Josephson array at offset charge 1/2 on the diamond lattice: moment bootstrap

On the infinite diamond lattice, each site has a phase θ and an integer charge n = −i∂/∂θ. A site has 4 neighbours. With ν = n − 1/2 and θ_ij = θ_i − θ_j,
H = ½ Σ ν_i² + 0.2 Σ_⟨ij⟩ ν_i ν_j − 0.2 Σ_⟨ij⟩ cos θ_ij.
Bound the ground-state energy per site, e.

Bounds and proved ranges are rounded outwards (lower ends down, upper ends up). Gaps come from the rounded bounds.

A first lower bound is an uncertainty relation. Let C + iS = 0.2 Σ_j exp i(θ − θ_j) around a site, so that C² + S² ≤ 0.64. For A = ν − i(5/3)S, A†A ≥ 0 reads ν² ≥ (5/3)C − (25/9)S². Using 2ν_i ν_j ≥ −ν_i² − ν_j², a site's energy is at least 0.1ν² − ½C ≥ (5/18)C² − (1/3)C − 8/45, so e ≥ −5/18. Using instead ν² ≥ 1/4 and C ≤ 0.8 gives −3/8.

Trial states give the upper bounds −0.018 from a mean-field product with ⟨n⟩ = 0.35 to 0.65 and |⟨exp iθ⟩| = 0.67; −0.032 from a product of clusters of 4 sites.

The bootstrap works with the moments of a large periodic lattice's ground state, which stays a ground state when averaged over the space group, complex conjugation, the global phase and (θ, ν) → (−θ, −ν). Let 1 be a neighbour of site 0, and average over the choices. Products are Weyl-ordered. Then
e = ½⟨ν²⟩ + 0.4⟨ν₀ν₁⟩ − 0.4⟨cos(θ₀ − θ₁)⟩.
Minimizing this under constraints that the ground state obeys gives a lower bound. For any operators O, the matrix ⟨O†O′⟩ is positive (positivity), and ⟨[H, O]⟩ = 0 (stationarity). As no O can lower the energy, the matrix G(O, O′) = ½⟨O†[H, O′] + O′†[H, O]⟩ is positive too (stability). For example,
G(ν, ν) = 0.4⟨cos(θ₀ − θ₁)⟩
G(exp(iθ), exp(iθ)) = 1/2

The first rung is positivity for the operators 1, ν₀, and ν_j and exp ±iθ_0j for the 4 neighbours j of site 0. Later rungs add stationarity and stability, which grow with the moments in use, and these groups of operators (not counting any that the first rung has):
phases (17 operators): exp iθ within two steps
far (36 operators): ν and exp iθ_ij on bonds with an end within one step
two-step (36 operators): exp iθ_ik for two-step paths ijk that contain site 0
doubles (44 operators): exp 2iθ_ij on bonds at site 0, and exp ±i(θ_ji + θ_jk) for paths ijk that contain site 0
kicks (26 operators): exp iθ_i times 1, ν_i, ν_j or exp iθ_ij on the same bonds
currents (16 operators): ν_i exp ±iθ_ij there
integers: ⟨O†N(N − 1)O′⟩ is positive for phase factors O, as N = n₀ or n₀ + n_j is a whole number
Each dual certificate is checked in interval arithmetic. Its residual is controlled by a priori bounds from ⟨ν²⟩ ≤ 6.3, which holds because e is at most the energy of n = 0.

Each row keeps the earlier constraints. Where there was a choice, the first column shows the gap that each candidate would leave, and the best was taken. Gaps to −0.032 are relative to the best trial state's gain over the state n = 0, which is 0.225 + 0.032 = 0.257.
gap if added | added | moments | largest matrix | e ≥ | gap | seconds (other candidates excluded)
– | first rung | 7 | 14 | −0.151 | 46% | 0.01
phases 46%, far 42%, two-step 39%, doubles 34%, kicks 33%, currents 34%, integers 46%, stationarity 46%, stability 46% | kicks | 18 | 26 | −0.116 | 33% | 0.03
phases 30%, far 30%, two-step 31%, doubles 33%, currents 33%, integers 33%, stationarity 33%, stability 30% | far | 35 | 50 | −0.108 | 30% | 0.05
phases 28%, two-step 28%, doubles 29%, currents 26%, integers 28%, stationarity 29%, stability 29% | currents | 44 | 66 | −0.099 | 26% | 0.07
phases 26%, two-step 25%, doubles 25%, integers 25%, stationarity 26%, stability 26% | doubles | 93 | 110 | −0.095 | 25% | 0.2
phases 24%, two-step 23%, integers 23%, stationarity 24%, stability 24% | two-step | 145 | 146 | −0.090 | 23% | 0.5
phases 23%, integers 21%, stationarity 23%, stability 23% | integers | 183 | 146 | −0.087 | 21% | 0.6
phases 21%, stationarity 21%, stability 21% | stationarity | 183 | 146 | −0.086 | 21% | 0.6
phases 21%, stability 21% | stability | 372 | 146 | −0.085 | 21% | 2
– | phases | 402 | 146 | −0.085 | 21% | 1
The last rung has 23 stationarity equations. Its gap is 25% without far, 23% without currents, 22% without doubles, 22% without integers, 22% without two-step and still 21% without any one of stationarity, stability, kicks or phases.

Some optimal moments of the first and last rungs follow. They are uncertified, and quantities at an optimum use their unrounded values. Extremizing a moment on the last rung, with the energy held below the best trial state's, proves a range for it. A dash marks a first-rung moment that isn't in e.
moment | first rung | last rung | proved range
⟨ν²⟩ | 0.19 | 0.33 | 0.24 to 0.89
⟨cos(θ₀ − θ₁)⟩ | 0.57 | 0.52 | 0.20 to 0.64
⟨ν₀ν₁⟩ | −0.05 | −0.11 | −0.65 to −0.006
⟨cos(2θ₀ − 2θ₁)⟩ | – | 0.07 | −0.15 to 0.23
In all, −0.085 ≤ e ≤ −0.032. Fitted to the last rung's moments, the operator A ≈ ν₀ − 0.3i Σ_j sin θ_0j + 0.044i Σ_j sin 2θ_0j has ⟨A†A⟩ = 0.032 before rounding, against 0.33 for its first term alone, so its square is a nearly tight constraint.

With kicks, far, currents, doubles and two-step added, at other Josephson couplings:
factor | e ≥ | trial state's e | ⟨ν²⟩
1/4 | −0.004 | 0.024 | −0.01 to 0.30
1/2 | −0.018 | 0.021 | −0.01 to 0.50
2 | −0.319 | −0.255 | 0.19 to 1.23
4 | −0.884 | −0.802 | 0.41 to 1.77